44 electrons in a two-dimensional parabolic dot

N = 44 electrons have H = Σ½(pᵢ² + rᵢ²) + ΣV(rᵢⱼ) on ℝ², in oscillator units, with V = 4/r for each of 946 pair distances r. The ratio of the oscillator length to the effective Bohr radius is thus 4. E is the ground-state energy.

Bounds are rounded outwards (lower ones down, upper ones up), and the constants in the tangent bound in the safe direction. Gaps come from the printed numbers.

Filling shells gives 2 × 1 + 4 × 2 + 6 × 3 + 8 × 4 + 10 × 5 + 12 × 6 + 2 × 7 = 196 for V = 0, of which 195 is internal. Keeping fractions x of the internal kinetic energy and y of the trap leaves 195√(xy).

Tangent: convexity in r² gives 1/r ≥ 3/(2 × 5.75) − r²/(2 × 5.75³). Over 946 pairs that uses 44 × 4/5.75³ ≤ 0.92579 of the trap, so E ≥ 1 + 195√0.07421 + 5676/5.75, at least 1041.25.

Pairs: give them 0.5 of the kinetic energy and 0.96 of the trap, as 1p²/44 + 0.96r²/88 + 4/r each. Its levels are certified to be at least 1.0834 if even and 1.0841 if odd, and the Young diagram [2²²] allows the most even pairs, (946 − 440)/2 = 253. So E ≥ 1 + 195√(0.5 × 0.04) + 253 × 1.0834 + 693 × 1.0841 ≥ 1053.95. Giving them everything, as Hall and Post do, yields 1052.00.

Onsager: centre a countercharge 44 on the centre of mass, ρ = 0, with surface density ∝ √(7.6² − ρ²). In the plane its potential is at least 33π(1 − ρ²/115.52)/7.6, and its self-energy is 580.8π/7.6. Spreading each electron on a sphere of radius 7.6/√132 costs at most √132/7.6. As field energy is positive, ΣV + 0.94468 × ½Σρᵢ² ≥ 4 × (360.126 − 66.516) up to rounding, so E ≥ 1 + 195√0.05532 + 1174.440, at least 1221.30.

From above, average the C(14, 2) determinants of least quanta at internal frequency Ω. By relative quanta q, with 1/r in units of √(πΩ/2):
q | pairs | ⟨1/r⟩ | product
0 | 51.165 | 1 | 51.165
1 | 207.113 | 1/2 | 103.557
2 | 75.326 | 1/2 | 37.663
3 | 214.411 | 3/8 | 80.404
4 | 63.410 | 3/8 | 23.779
5 | 155.807 | 5/16 | 48.690
6 | 40.084 | 5/16 | 12.526
7 | 84.651 | 35/128 | 23.147
8 | 18.121 | 35/128 | 4.955
9 | 29.301 | 63/256 | 7.211
10 | 4.170 | 63/256 | 1.026
11 | 2.409 | 231/1024 | 0.543
12 | 0.032 | 231/1024 | 0.007
The sum is 394.673, so the energy is 1 + 97.5(Ω + 1/Ω) + 1978.597√Ω, and Ω = 0.21 gives E ≤ 1392.47.

Relative to the shift 1392.47 − 196, the gaps are 29% for the tangent, 28% for pairs and 14% for Onsager, so 1221.30 ≤ E ≤ 1392.47.

For other N:
N | free | tangent point | tangent bound | radius | Onsager | Ω | upper
22 | 70 | 4.6 | 323.67 | 6.1 | 352.77 | 0.24 | 427.12
43 | 189 | 5.7 | 1001.70 | 7.55 | 1172.53 | 0.21 | 1338.85
45 | 203 | 5.8 | 1081.35 | 7.65 | 1270.85 | 0.21 | 1446.88
88 | 552 | 7.2 | 3322.46 | 9.5 | 4108.13 | 0.18 | 4499.18